Three lower bounds compared for a well between two plateaus

(a) A particle on the line has H = −d²/dx² + V with V = 12 tanh⁴x − tanh³x (ħ²/2m = 1). E₀ is its lowest energy. Bound E₀ by a solvable potential, by a factorization and by Temple's inequality.
(b) As in (a), with V = 12 tanh⁴x − 4 tanh³x.

Bounds are rounded outwards (lower ones down, upper ones up), and energy variances are rounded up. Gaps, percentages and ratios of misses come from the rounded numbers as printed.

(a) Put t = tanh x ∈ (−1, 1), so that t′ = 1 − t² and V = 12t⁴ − t³, which tends to 13 on the left and 11 on the right.

The Rosen–Morse potential V₀ = 6t² − t/5 has levels eₙ = 6 − (2 − n)² − (1/100)/(2 − n)² while 2 − n > √10/10, and a continuum from 29/5. Since
  V − V₀ + 5/6 = 12t⁴ − t³ − 6t² + t/5 + 5/6 = 12(t² − t/24 − 1/4)² + (1 − t)(t/48 + 17/240) + 1/80 ≥ 0
min–max gives E₀ ≥ 799/400 − 5/6 = 1397/1200.

For real W(x), integrating ‖ψ′ + Wψ‖² by parts gives H = A†A + U, with A = d/dx + W and U = V + W′ − W². As A†A ≥ 0, E₀ ≥ inf U, and a number lies under U if the difference can be written with no negative term. With W = bt³ + at, U = −b²t⁶ + (−2ab − 3b + 12)t⁴ − t³ + (−a² − a + 3b)t² + a, and inf U is largest near a = 1.66 and b = 1.40. For W = 11t³/8 + 13t/8,
  W′ = −33t⁴/8 + 5t²/2 + 13/8 and W² = 121t⁶/64 + 143t⁴/32 + 169t²/64
  U = −121t⁶/64 + 109t⁴/32 − t³ − 9t²/64 + 13/8
  U − 4685/2916 = (t − 1/3)²[(t + 1/6)²[(1 − t)(121t/64 + 121/48) + 1193/2304] + (6695/82944 − t/216)] + 5t²/108 ≥ 0
so E₀ ≥ 4685/2916 > 1.606.

Let E₁ be the bottom of the rest of the spectrum. The Rosen–Morse potential V₀ = 12t² − t/2 has levels eₙ = 12 − (3 − n)² − (1/16)/(3 − n)² while 3 − n > 1/2, and a continuum from 23/2. Since
  V − V₀ + 25/8 = 12t⁴ − t³ − 12t² + t/2 + 25/8 = 12(t² − t/24 − 1/2)² + (1/48)(t + 1)(1 − t) + 5/48 ≥ 0
min–max gives E₁ ≥ 511/64 − 25/8 = 311/64 > 14/3. If E₁ ≥ ρ, then (H − E₀)(H − ρ) ≥ 0, so a state of mean energy η < ρ and variance σ² gives Temple's bounds η − σ²/(ρ − η) ≤ E₀ ≤ η.

For ψ = φ = (sech x)^(5/2), (H − 5/2)ψ = (12t⁴ − t³ − 35t²/4)φ. Averaging over the normalized φ², (n + 5)⟨tⁿ⁺¹⟩ = n⟨tⁿ⁻¹⟩, so ⟨t²⟩ = 1/6, ⟨t³⟩ = 0, ⟨t⁴⟩ = 1/16, ⟨t⁵⟩ = 0, ⟨t⁶⟩ = 1/32, ⟨t⁷⟩ = 0 and ⟨t⁸⟩ = 7/384. Then
  (ψ, (H − 5/2)ψ) = ⟨12t⁴ − t³ − 35t²/4⟩ = 3/4 − 35/24 = −17/24
  ‖(H − 5/2)ψ‖² = ⟨144t⁸ − 24t⁷ − 209t⁶ + 35t⁵/2 + 1225t⁴/16⟩ = 21/8 − 209/32 + 1225/256 = 225/256
so η = 5/2 − 17/24 = 43/24 and σ² = 225/256 − (17/24)² = 869/2304. Thus E₀ ≥ 43/24 − (869/2304)/(14/3 − 43/24) = 10999/6624 > 1.660.

So 1.660 ≤ E₀ ≤ 1.792, a gap of 7.5% of the zero-point energy (1.76). Numerically (uncertified) E₀ ≈ 1.7635. On the same scale the lower bounds 1.164, 1.606 and 1.660 miss it by 34%, 8.9% and 5.9%, and the upper by 1.6%. Here Temple's inequality comes 0.1575/0.1035 ≈ 1.5 times closer than the factorization.

(b) Put t = tanh x ∈ (−1, 1), so that t′ = 1 − t² and V = 12t⁴ − 4t³, which tends to 16 on the left and 8 on the right.

The Rosen–Morse potential V₀ = 40t²/9 − 5t/6 has levels eₙ = 40/9 − (5/3 − n)² − (25/144)/(5/3 − n)² while 5/3 − n > √15/6, and a continuum from 65/18. Since
  V − V₀ + 1/2 = 12t⁴ − 4t³ − 40t²/9 + 5t/6 + 1/2 = 12(t² − t/6 − 1/5)² + (1/45)(t + 3/4)² + 3/400 ≥ 0
min–max gives E₀ ≥ 77/48 − 1/2 = 53/48.

With W = kt³ + bt + a, U = −k²t⁶ + (−2bk − 3k + 12)t⁴ − (2ak + 4)t³ + (−b² − b + 3k)t² − 2abt + b − a², and inf U is largest near a = −0.183, b = 1.58 and k = 1.14. For W = 7t³/6 + 3t/2 − 1/6,
  W′ = −7t⁴/2 + 2t² + 3/2 and W² = 49t⁶/36 + 7t⁴/2 − 7t³/18 + 9t²/4 − t/2 + 1/36
  U = −49t⁶/36 + 5t⁴ − 65t³/18 − t²/4 + t/2 + 53/36
  U − 11/8 = (t + 1/5)²[(t − 2/3)²[(1 − t)(49t/36 + 1421/540) + 1507/1350] + (2387/20250 − 359t/60750)] + (29t/3125 + 647/25000) ≥ 0
so E₀ ≥ 11/8 = 1.375.

The Rosen–Morse potential V₀ = 12t² − 2t has levels eₙ = 12 − (3 − n)² − 1/(3 − n)² while 3 − n > 1, and a continuum from 10. Since
  V − V₀ + 10/3 = 12t⁴ − 4t³ − 12t² + 2t + 10/3 = 12(t² − t/6 − 1/2)² + (1/3)(t + 1)(1 − t) ≥ 0
min–max gives E₁ ≥ 31/4 − 10/3 = 53/12 > 13/3.

For ψ = φ = e^(x/2) (sech x)^(7/3), (H − 25/12)ψ = (12t⁴ − 4t³ − 70t²/9 + 7t/3)φ. Averaging over the normalized φ², (n + 14/3)⟨tⁿ⁺¹⟩ = n⟨tⁿ⁻¹⟩ + ⟨tⁿ⟩, so ⟨t⟩ = 3/14, ⟨t²⟩ = 3/14, ⟨t³⟩ = 27/280, ⟨t⁴⟩ = 27/280, ⟨t⁵⟩ = 81/1456, ⟨t⁶⟩ = 81/1456, ⟨t⁷⟩ = 243/6656 and ⟨t⁸⟩ = 243/6656. Then
  (ψ, (H − 25/12)ψ) = ⟨12t⁴ − 4t³ − 70t²/9 + 7t/3⟩ = 81/70 − 27/70 − 5/3 + 1/2 = −83/210
  ‖(H − 25/12)ψ‖² = ⟨144t⁸ − 96t⁷ − 512t⁶/3 + 1064t⁵/9 + 3388t⁴/81 − 980t³/27 + 49t²/9⟩ = 2187/416 − 729/208 − 864/91 + 171/26 + 121/30 − 7/2 + 7/6 = 599/1120
so η = 25/12 − 83/210 = 709/420 and σ² = 599/1120 − (83/210)² < 0.379. Thus E₀ ≥ 709/420 − 0.379/(13/3 − 709/420) > 1.544.

So 1.544 ≤ E₀ ≤ 1.689, a gap of 8.7% of the zero-point energy (1.66). Numerically (uncertified) E₀ ≈ 1.6458. On the same scale the lower bounds 1.104, 1.375 and 1.544 miss it by 33%, 16% and 6.1%, and the upper by 2.6%. Here Temple's inequality comes 0.2708/0.1018 ≈ 2.7 times closer than the factorization.